Choosing moments to bound the energy of a seven-site cluster with 14 bonds in the Hubbard model

The seven sites have one orbital each, and the 14 bonds are 1–2–3–4–5–6, 1–6, 1–7, 2–6, 2–7, 3–5, 3–7, 4–6, 4–7 and 5–7. The Hamiltonian is H = −t Σ hᵢⱼ + U Σ nᵢ↑nᵢ↓, where hᵢⱼ = Σσ (c†ᵢσ cⱼσ + h.c.) hops along a bond. Here t = 1 and U = 3, so energies are in units of t.

E₀ is the lowest energy of this finite lattice model with six electrons. Which of 12 families of constraints raise a lower bound on it most cheaply?

Bounds are rounded outwards (lower ones down, upper ones up). Unless stated otherwise, gaps and percentages come from the printed numbers.

The one-electron levels are −4.062, −1.156, −0.398, 0.544, 1, 1.577 and 2.495, so six free electrons close a shell below a gap of 0.942, at a total of −11.23. With the interaction, the best determinant found, which breaks spin symmetry with |n↑ − n↓| up to 0.51, gives E₀ ≤ −7.3361, and a Lanczos vector of spin 0 over 1225 determinants gives E₀ ≤ −8.1296. Their difference, 0.7935, serves as the correlation energy.

A ground state makes the matrix ⟨A†B⟩ positive semidefinite for A, B in any list of operators, and has ⟨A†(Σnᵢ − 6)⟩ = 0, so the least ⟨H⟩ under these conditions is a lower bound. The first list has 1, cᵢσ, nᵢ, nᵢ↑nᵢ↓, cᵢ↑cᵢ↓, the spins Sᵢ and their adjoints. Averaging over spin rotations and the symmetry (4↔5) leaves 123 unknown moments, and the bound is −11.1344. No state has the optimal moments found. They make site 6 empty, single and double with probabilities p₀ = 0.000, p₁ = 1.000 and p₂ = 0.000, for which Cauchy–Schwarz limits √(⟨h₁₆⟩² + ⟨h₂₆⟩² + ⟨h₄₆⟩² + ⟨h₅₆⟩²) to √(8p₁)(√p₀ + √p₂) = 0.00, yet they have √(1.236² + 0.134² + 0.883² + 0.883²) = 1.76.

At site 1 the equations of motion are
  [c₁↑, H] = −c₂↑ − c₆↑ − c₇↑ + 3n₁↓c₁↑,
  [n₁↓c₁↑, H] = 3n₁↓c₁↑ − (n₁↓c₂↑ − S⁻₁c₂↓ + c†₂↓c₁↑c₁↓) − (n₁↓c₆↑ − S⁻₁c₆↓ + c†₆↓c₁↑c₁↓) − (n₁↓c₇↑ − S⁻₁c₇↓ + c†₇↓c₁↑c₁↓).
They suggest some of these 12 candidates, each taken together with adjoints, spin-rotated images and i ↔ j:
- Hubbard operators: nᵢ↓cᵢ↑ on the 7 sites
- spin-flip hops: c†ᵢ↑cⱼ↓ on the 14 bonds
- triplet pairs: cᵢ↑cⱼ↑ on the 14 bonds
- spin-dressed electrons: Sᶻᵢcⱼ↑ + S⁻ᵢcⱼ↓ on the 14 bonds
- charge-dressed electrons: nᵢcⱼ↑ on the 14 bonds
- pair-dressed holes: c†ⱼ↓cᵢ↑cᵢ↓ on the 14 bonds
- exchange operators: Sᵢ·Sⱼ on the 14 bonds
- distant spin dressings: Sᶻᵢcₖ↑ + S⁻ᵢcₖ↓ on the 7 pairs i, k two bonds apart
- distant charge dressings: nᵢcₖ↑ on the 7 pairs i, k two bonds apart
- two-site density matrices: ρ ⪰ 0 on the 14 bonds
- three-site density matrices: ρ ⪰ 0 on the 27 connected triples
- stationarity conditions: ⟨[H, A†B]⟩ = 0, true of any eigenstate, for A and B of the form cᵢ↑ or nᵢ↓cᵢ↑

Each round tries every candidate left. The table gives the share of the remaining gap that it closes, and in brackets the moments that it adds. Of those that close at least 2% and a third of the round's largest share, the best per added moment is kept. A row ends when its family is kept. We stop after six rounds. Figures for sets whose bounds aren't printed use unrounded values.

candidate | round 1 | round 2 | round 3 | round 4 | round 5 | round 6
Hubbard operators | 81% (47)
spin-flip hops | 5% (184) | 0% (163) | 0.1% (133) | <0.1% (115) | 0% (85) | 0% (85)
triplet pairs | 0% (54) | 0% (54) | 0% (54) | 0% (54) | 0% (24) | 0% (24)
spin-dressed electrons | 0% (323) | 71% (349) | 77% (451)
charge-dressed electrons | 44% (298) | 23% (324) | 35% (475) | 25% (532)
pair-dressed holes | 47% (285) | 7% (355) | 9% (478) | 25% (575) | 47% (758) | 52% (803)
exchange operators | 0% (139) | 0% (139) | 0.1% (133) | 1% (91) | 0.3% (91) | 0% (91)
distant spin dressings | 0% (105) | 32% (134)
distant charge dressings | 4% (105) | 10% (134) | 11% (193) | 12% (296) | 25% (78)
two-site density matrices | 43% (32) | 1% (0) | 4% (0) | 4% (0) | 0.3% (0) | 0.3% (0)
three-site density matrices | 63% (1261) | 31% (1214) | 26% (1166) | 12% (947) | 7% (769) | 5% (769)
stationarity conditions | 0% (61) | 1% (46) | 0.4% (46) | 1% (46) | 0.4% (46) | 1% (46)

round | added | moments | largest block | seconds for the kept set | E₀ ≥ | gap/correlation energy
1 | Hubbard operators | 170 | 12 | 0.03 | −8.6908 | 71%
2 | distant spin dressings | 304 | 22 | 0.09 | −8.5140 | 48%
3 | spin-dressed electrons | 755 | 43 | 0.5 | −8.2174 | 11%
4 | charge-dressed electrons | 1287 | 64 | 3.0 | −8.1954 | 8.3%
5 | distant charge dressings | 1365 | 68 | 2.7 | −8.1792 | 6.3%
6 | pair-dressed holes | 2168 | 89 | 7.0 | −8.1534 | 3.0%

The spin-dressed electrons work together with the Hubbard operators: they raise the bound by under 0.001 in round 1, but by 0.397 in round 2. Once the Hubbard operators are in, the gain from three-site density matrices falls from 1.900 to 0.172. Leaving one family out of the final set multiplies its gap by 4.6 (Hubbard operators), 2.3 (distant spin dressings), 5.7 (spin-dressed electrons), 2.1 (charge-dressed electrons), 1.47 (distant charge dressings) and 2.1 (pair-dressed holes).

Here are some uncertified moments of the optima found, beside the symmetry-averaged trial state's. Spin correlations are left out where the energy needn't fix them yet.

moment | round 1 | round 2 | round 6 | trial state
⟨n₁⟩ | 0.899 | 0.896 | 0.883 | 0.881
⟨n₂⟩ | 0.873 | 0.893 | 0.837 | 0.836
⟨n₃⟩ | 0.861 | 0.854 | 0.881 | 0.880
⟨n₄⟩ | 0.820 | 0.787 | 0.793 | 0.793
⟨n₆⟩ | 0.928 | 0.967 | 1.030 | 1.036
⟨n₁↑n₁↓⟩ | 0.091 | 0.097 | 0.107 | 0.110
⟨n₂↑n₂↓⟩ | 0.079 | 0.087 | 0.098 | 0.101
⟨n₃↑n₃↓⟩ | 0.064 | 0.074 | 0.099 | 0.102
⟨n₄↑n₄↓⟩ | 0.068 | 0.066 | 0.080 | 0.081
⟨n₆↑n₆↓⟩ | 0.075 | 0.119 | 0.185 | 0.192
⟨h₁₂⟩ | 1.165 | 1.208 | 1.274 | 1.290
⟨h₁₆⟩ | 0.908 | 0.973 | 1.072 | 1.081
⟨h₁₇⟩ | 0.634 | 0.522 | 0.364 | 0.352
⟨h₂₃⟩ | 0.586 | 0.515 | 0.497 | 0.494
⟨h₂₆⟩ | 0.492 | 0.452 | 0.356 | 0.351
⟨S₁·S₂⟩ | – | – | −0.285 | −0.286
⟨S₁·S₆⟩ | – | – | −0.207 | −0.205
⟨S₁·S₇⟩ | – | – | −0.002 | 0.001
⟨S₂·S₃⟩ | – | – | −0.002 | −0.003

The mean occupations per one-electron orbital, each rounded on its own, are:

level | round 1 | round 2 | round 6 | trial state
−4.062 | 1.985 | 1.974 | 1.946 | 1.944
−1.156 | 1.854 | 1.891 | 1.872 | 1.879
−0.398 | 1.439 | 1.527 | 1.788 | 1.810
0.544 | 0.439 | 0.348 | 0.171 | 0.152
1.000 | 0.207 | 0.130 | 0.090 | 0.085
1.577 | 0.058 | 0.078 | 0.074 | 0.071
2.495 | 0.017 | 0.052 | 0.060 | 0.058

With the multipliers checked in interval arithmetic, the families kept give −8.1534 ≤ E₀ ≤ −8.1296. For other values of U, here is the bracket with the first list and Hubbard operators, and the share of it that one more family closes.

U | −8 | −2 | 1 | 2 | 4 | 8 | 16
E₀ ≤ | −27.838 | −14.340 | −9.993 | −8.963 | −7.464 | −5.884 | −4.700
E₀ ≥ | −28.905 | −14.609 | −10.086 | −9.277 | −8.255 | −7.176 | −6.124
spin-flip hops | 0% | 0% | 0% | 0% | 0% | 0% | 0%
triplet pairs | 0% | 0% | 0% | 0% | 0% | 0% | 0%
spin-dressed electrons | 13% | 36% | 71% | 72% | 70% | 69% | 68%
charge-dressed electrons | 48% | 46% | 42% | 30% | 21% | 19% | 23%
pair-dressed holes | 14% | 21% | 20% | 11% | 7% | 8% | 7%
exchange operators | 0% | 0% | 0% | 0% | 0% | 0% | 0%
distant spin dressings | 6% | 21% | 36% | 33% | 32% | 38% | 42%
distant charge dressings | 8% | 15% | 17% | 13% | 10% | 10% | 12%
two-site density matrices | 7% | 3% | 0.3% | <0.1% | 5% | 17% | 31%
three-site density matrices | 43% | 35% | 25% | 27% | 35% | 44% | 55%
stationarity conditions | 1% | 0.2% | 1% | 1% | 2% | 2% | 1%